Glauber dynamics of a lattice gas on the breathing kagome lattice

Every site of the breathing kagome lattice (each site has 2 up-triangle bonds and 2 down-triangle bonds) has a particle (●) or none (○). A configuration's weight has a factor 2 per up-triangle bond with both ends occupied, 1/3 per down-triangle bond with both ends occupied and 3 per particle. At rate 1 each site is redrawn given the rest. Bound the generator's least nonzero decay rate Δ, for all large periodic systems whose sides are multiples of 6 cells.

All bounds and ranges are rounded outwards (lower limits down, upper ones up). The percentage width comes from the printed bounds.

Dobrushin's bound. A one-site difference between two coupled copies heals at rate 1. It spreads to a neighbour no faster than its influence, the total variation by which it changes that neighbour's law. So Δ ≥ 1 − Σ influence. Throughout, outside neighbours are treated as independent, even if shared or adjacent, which only adds cases. A site's law, as one neighbour (the partner) changes, with one row for each value of its odds:
other neighbours | odds ●:○ without the partner | P(●) if the partner is ●, ○ | influence
up-triangle bond:
up-triangle ●, down-triangle ●● | 2:3 | 4/7, 2/5 | 6/35
up-triangle ●, down-triangle ●○ | 2:1 | 4/5, 2/3 | 2/15
up-triangle ●, down-triangle ○○ | 6:1 | 12/13, 6/7 | 6/91
up-triangle ○, down-triangle ●● | 1:3 | 2/5, 1/4 | 3/20
up-triangle ○, down-triangle ●○ | 1:1 | 2/3, 1/2 | 1/6
up-triangle ○, down-triangle ○○ | 3:1 | 6/7, 3/4 | 3/28
down-triangle bond:
up-triangle ●●, down-triangle ● | 4:1 | 4/7, 4/5 | 8/35
up-triangle ●●, down-triangle ○ | 12:1 | 4/5, 12/13 | 8/65
up-triangle ●○, down-triangle ● | 2:1 | 2/5, 2/3 | 4/15
up-triangle ●○, down-triangle ○ | 6:1 | 2/3, 6/7 | 4/21
up-triangle ○○, down-triangle ● | 1:1 | 1/4, 1/2 | 1/4
up-triangle ○○, down-triangle ○ | 3:1 | 1/2, 3/4 | 1/4
Here 1 − (2·6/35 + 2·4/15) gives Δ ≥ 13/105.

Pairs. Minus the generator is a sum H of projectors hₓ = 1 − (conditional average over site x), which commute unless adjacent, so H² ≥ H + Σ{h,h′} over bonds. Also {h,h′} ≥ −c(h + h′), with c the two sites' maximal correlation given the rest. The largest distinct values:
bond | their odds without each other | joint weights | c²
up-triangle | 2:3, 2:3 | [[8,6], [6,9]] | 36²/(14·15·14·15) = 36/1225
down-triangle | 2:1, 2:1 | [[4,6], [6,3]] | 24²/(10·9·10·9) = 16/225
So the largest c on each bond equals the largest influence, and this gains nothing on Dobrushin.

The coefficient of h may depend on the other sites, which h leaves alone. An exact check shows {h,h′} + ah + a′h′ ≥ 0 with these a, listed by the site's odds without its partner, for partner ●, ○:
down-triangle bond: 4:1 → 0.19, 0.36; 12:1 → 0.12, 0.23; 6:1 → 0.17, 0.32; 2:1 → 0.23, 0.33; 3:1 → 0.23, 0.31; 1:1 → 0.24, 0.26
up-triangle bond: 2:3 → 0.2, 0.15; 6:1 → 0.16, 0.03; 3:1 → 0.12, 0.09; 2:1 → 0.16, 0.11; 1:3 → 0.18, 0.16; 1:1 → 0.19, 0.15
Over its bonds, a site's a add up, for example, to 2·0.19 + 2·0.2 = 0.78 amid up-triangle ●●, down-triangle ●●; 0.36 + 0.12 + 2·0.16 = 0.8 amid up-triangle ●●, down-triangle ●○; 2·0.23 + 0.15 + 0.18 = 0.79 amid up-triangle ●○, down-triangle ●●; 0.17 + 0.33 + 0.11 + 0.19 = 0.8 amid up-triangle ●○, down-triangle ●○; 2·0.32 + 0.03 + 0.12 = 0.79 amid up-triangle ●○, down-triangle ○○; 0.23 + 0.26 + 2·0.15 = 0.79 amid up-triangle ○○, down-triangle ●○; 2·0.31 + 2·0.09 = 0.8 amid up-triangle ○○, down-triangle ○○. The largest possible sum is 0.8, so Δ ≥ 0.2.

Clusters. A semidefinite program shares the products in H² among the bonds and the connected sets of k sites, so that each set's Σb{h,h′} + Σah is ≥ 0 for every boundary. Then Δ ≥ 1 − Σa, summed over the sets that contain a site.
k | shapes | boundary cases | Δ ≥ (each a constant) | Δ ≥ (each a depends on the neighbours) | unknowns in the latter | seconds
2 | 2 | 42 | 0.123 | 0.229 | 24 | 0.03
3 | 3 | 206 | 0.430 | 0.453 | 87 | 0.4
4 | 4 | 786 | 0.431 | 0.457 | 168 | 9
Without the positive products of non-neighbours, k = 4 gives 0.454.

Upper bound. Δ ≤ ⟨H²⟩/⟨H⟩ for any test function. Take Σεₓuₓ, with u = 1, 0 on ●, ○ and ε having phases in multiples of π/3 whose differences have mean cosine 1 on up-triangle bonds and −1/2 on down-triangle bonds (averaging over the pattern's symmetric images gives every such bond that mean). With dₓ = hₓuₓ, the ratio is 1 + 2Σ_bonds Re(ε*ε′)⟨dd′⟩/Σ_sites |ε|²⟨d²⟩. Each average lies between its extremes over all boundary conditions of a surrounding patch:
patch | ⟨d²⟩ | ⟨dd′⟩ up-triangle | ⟨dd′⟩ down-triangle | Δ ≤
7 sites (0.01 s) | 0.166 to 0.214 | −0.0327 to −0.0211 | 0.0323 to 0.051 | 0.652
10 sites (0.02 s) | 0.178 to 0.212 | −0.0321 to −0.0235 | 0.0337 to 0.0501 | 0.620
14 sites (0.03 s) | 0.19 to 0.209 | −0.0316 to −0.0257 | 0.0375 to 0.0486 | 0.575
20 sites (1 s) | 0.194 to 0.207 | −0.0309 to −0.0279 | 0.0418 to 0.0467 | 0.529
Per cell, the last is 1 + (−6·0.0279 − 3·0.0418)/(3·0.207). So 0.457 ≤ Δ ≤ 0.529, a width of 14% of the upper bound.